The best shape of cluster for the mass-imbalanced Hubbard model on a two-dimensional net with four-rings, hexagons and three sites per cell at n = 1

Spin-½ electrons move on an infinite two-dimensional lattice with sites A, B and C in each cell. Each cell's bonds, with the far end's cell offset in brackets, are of two types:
  α: A–C, B–C, A–C(0,1), C–B(0,1)
  β: A–B(1,1)
Coordination numbers are 3 for A and B, and 4 for C.

  H = Σ_bonds [−t↑ T↑_ij − t↓ T↓_ij] + Σ_sites (U/2) q_i²,

with T↑_ij = c†_i↑ c_j↑ + h.c., T↓_ij = c†_i↓ c_j↓ + h.c. and q_i = n_i − 1. Here t↑ = 1, t↓ = 0.6 and U = 12. There is n = 1 electron per site, with any magnetization, and e is the ground-state energy per site.

Which of these clusters of seven sites gives the highest lower bound on e? Sites are named by position, so B10 is site B of cell (1,0).
  (a) A00 C00 A01 C01 A02 C02 B13
  (b) A00 A01 A10 B11 C11 B12 B21
  (c) A00 C00 A01 B01 B11 C11 B12
  (d) A00 C00 A01 C01 B02 B11 B12
  (e) A00 A01 B01 C01 B02 B11 B12
  (f) A00 C00 A01 C01 B11 C11 B12
  (g) A00 C00 A01 B01 C01 B02 B12
  (h) A00 A01 C01 A02 B02 C02 B12
  (i) A00 C00 A01 B01 C01 B02 B11

Bounds are rounded outwards (lower ones down, upper ones up). Gaps come from the printed numbers.

Averaging a ground state over the lattice's symmetries keeps its energy and gives equivalent terms equal means. The equivalent sites are A ~ B. So if a cluster operator h has the same total coefficient, for each type of term, as one cell of H − μ Σ q_i, then 3e = ⟨h⟩, which is at least the lowest level λ of h over all sectors of particle number and Sᶻ. Each bound has its own best μ, and a cluster's means refer to a mixture of the lowest states of h with the right density. A cell has four α bonds and one β bond, so with the sites numbered as listed, equal weights are:
cluster | bonds | shape | weight of a bond (α, β) | of a site (A, C)
(a) | α 12 14 34 36 56, β 57 | path | 4/5, 1 | 1/2, 1/3
(b) | α 35 45 56, β 14 26 37 | tree | 4/3, 1/3 | 1/3, 1
(c) | α 12 24 56 67, β 15 37 | path | 1, 1/2 | 2/5, 1/2
(d) | α 12 14 34 45, β 16 37 | tree | 1, 1/2 | 2/5, 1/2
(e) | α 14 24 34 45, β 16 27 | tree | 1, 1/2 | 1/3, 1
(f) | α 12 14 34 56 67, β 15 37 | 6-ring, one dangling site | 4/5, 1/2 | 1/2, 1/3
(g) | α 12 15 24 35 45 56, β 37 | 4-ring, three dangling sites | 2/3, 1 | 2/5, 1/2
(h) | α 13 23 26 35 46 56, β 27 | 4-ring, three dangling sites | 2/3, 1 | 2/5, 1/2
(i) | α 12 15 24 35 45 56, β 17 | 4-ring, three dangling sites | 2/3, 1 | 2/5, 1/2

Upper bounds come from trial states. Uncorrelated sites, filled at random so as to minimize just the on-site terms, have energy 0. A Hartree–Fock state in a doubled cell (local spins up to 0.49, hardly any net spin) gives e ≤ −0.1844. Separate strips holding 9/10 of the bonds, in matrix-product states of bond dimension 120, give e ≤ −0.1927. A gap is the distance from a lower bound to −0.1927, relative to the energy 0.1927 gained over the uncorrelated sites.

Each bound is at its best μ. N lists the particle numbers in one optimal mixture, with uncertified probabilities.
cluster | equal weights | optimized weights | gap | N | seconds
(a) | −0.4769 | −0.4110 | 113% | 6 (0.01), 7 (0.98), 8 (0.01) | 4
(b) | −0.4163 | −0.3434 | 78% | 7 | 2
(c) | −0.4922 | −0.4424 | 130% | 6 (0.02), 7 (0.96), 8 (0.02) | 4
(d) | −0.4688 | −0.2896 | 50% | 6 (0.01), 7 (0.98), 8 (0.01) | 4
(e) | −0.3496 | −0.3005 | 56% | 7 (0.999), others (0.001) | 3
(f) | −0.4235 | −0.3294 | 71% | 6 (0.005), 7 (0.990), 8 (0.005) | 6
(g) | −0.4123 | −0.3021 | 57% | 6 (0.01), 7 (0.98), 8 (0.01) | 3
(h) | −0.4051 | −0.2698 | 40% | 7 | 4
(i) | −0.4005 | −0.2556 | 33% | 7 | 4

Cluster (i) is best after optimization, while with equal weights (e) is best. Reweighting helps (d) most, by 0.1792.

The weights of (c), at μ = 0, round to
  h = −0.31 T↓_12 − 0.16 T↓_24 − 1.01 T↓_56 − 0.92 T↓_67 − 0.41 T↓_15 − 0.19 T↓_37 − 0.54 T↑_12 − 0.26 T↑_24 − 1.69 T↑_56 − 1.51 T↑_67 − 0.66 T↑_15 − 0.34 T↑_37 + 1.99 q_1² − 0.01 q_3² + 5.66 q_5² + 4.36 q_7² + 1.41 q_2² + 4.59 q_6².
With 0, 1, 2, … electrons the lowest levels are about 18.00, 10.74, 5.76, 2.27, 0.02, −1.292, −1.327, −1.327, −1.327, −1.292, 0.02, 2.27, 5.76, 10.74, 18.00. The proved minimum gives e ≥ −1.3270/3 ≥ −0.4424.

The weights of (h), at μ = 0, round to
  h = −0.34(T↓_13 + T↓_46)/2 − 1.61(T↓_23 + T↓_26)/2 − 0.45(T↓_35 + T↓_56)/2 − 0.6 T↓_27 − 0.54(T↑_13 + T↑_46)/2 − 2.71(T↑_23 + T↑_26)/2 − 0.75(T↑_35 + T↑_56)/2 − T↑_27 + 0.01(q_1² + q_4²)/2 + 11.22 q_2² + 0.6 q_5² + 0.17 q_7² + 6(q_3² + q_6²)/2.
The levels are about 18.00, 6.27, 2.90, 0.10, −0.55, −0.767, −0.797, −0.809, −0.797, −0.767, −0.55, 0.10, 2.90, 6.27, 18.00. The proved minimum gives e ≥ −0.8092/3 ≥ −0.2698.

For (i), at μ = 0, h is the sum over rows of the coefficient times the average of the operators.
operators | equal share | mean at equal shares (uncertified) | optimized coefficient, rounded
T↑_ij on α bonds, total −4:
  T↑_12 | 1/6 | 0.16 | −0.92
  T↑_15 | 1/6 | 0.15 | −1.49
  T↑_24 | 1/6 | 0.33 | −0.11
  T↑_35, T↑_56 | 1/3 | 0.27 | −0.93
  T↑_45 | 1/6 | 0.19 | −0.55
T↓_ij on α bonds, total −2.4:
  T↓_12 | 1/6 | 0.13 | −0.55
  T↓_15 | 1/6 | 0.12 | −0.92
  T↓_24 | 1/6 | 0.33 | −0.07
  T↓_35, T↓_56 | 1/3 | 0.25 | −0.54
  T↓_45 | 1/6 | 0.16 | −0.32
q_i² on A and B, total 12:
  q_1² | 1/5 | 0.10 | 10.74
  q_3², q_6² | 2/5 | 0.03 | 0.28
  q_4² | 1/5 | 0.05 | 0.54
  q_7² | 1/5 | 0.08 | 0.44
q_i² on C, total 6:
  q_2² | 1/2 | 0.05 | 0.37
  q_5² | 1/2 | 0.08 | 5.63
The terms that leave no choice add −T↑_17 − 0.6 T↓_17.
The levels are about 18.00, 6.69, 1.07, 0.46, −0.10, −0.45, −0.65, −0.767, −0.65, −0.45, −0.10, 0.46, 1.07, 6.69, 18.00. The proved minimum gives e ≥ −0.7667/3 ≥ −0.2556. Equal weights let ⟨T↓_24⟩ exceed ⟨T↓_15⟩ by 0.21, and the optimum brings both to about 0.18.

The gap 0.0629 of (i) splits among the terms of H by the difference of their uncertified means:
term | coefficient per site | mean in the bound | in the best trial state | part of the gap
T↑_ij on α bonds | −4/3 | 0.1922 | 0.1626 | 0.039
T↓_ij on α bonds | −0.8 | 0.1796 | 0.1375 | 0.034
T↑_ij on β bonds | −1/3 | 0.2339 | 0.0932 | 0.047
T↓_ij on β bonds | −0.2 | 0.2259 | 0.0819 | 0.029
q_i² on A and B | 4 | 0.0415 | 0.0258 | −0.063
q_i² on C | 2 | 0.0508 | 0.0391 | −0.023

Two shapes can share H, each adding its own λ. Pairing (i) with (a), (b), (c), (d), (e), (f), (g) or (h) gains nothing at this precision.

Result: −0.2556 ≤ e ≤ −0.1927, a gap of 33%. The lower bound comes from cluster (i), as worked above. The best mean-field energy found, −0.1844, is too high by 0.0083 to 0.0712.

With U tripled, the optimized bounds become (a) −0.1416, (b) −0.1176, (c) −0.1555, (d) −0.0922, (e) −0.0993, (f) −0.1068, (g) −0.0995, (h) −0.0887 and (i) −0.0809, so the lead is unchanged.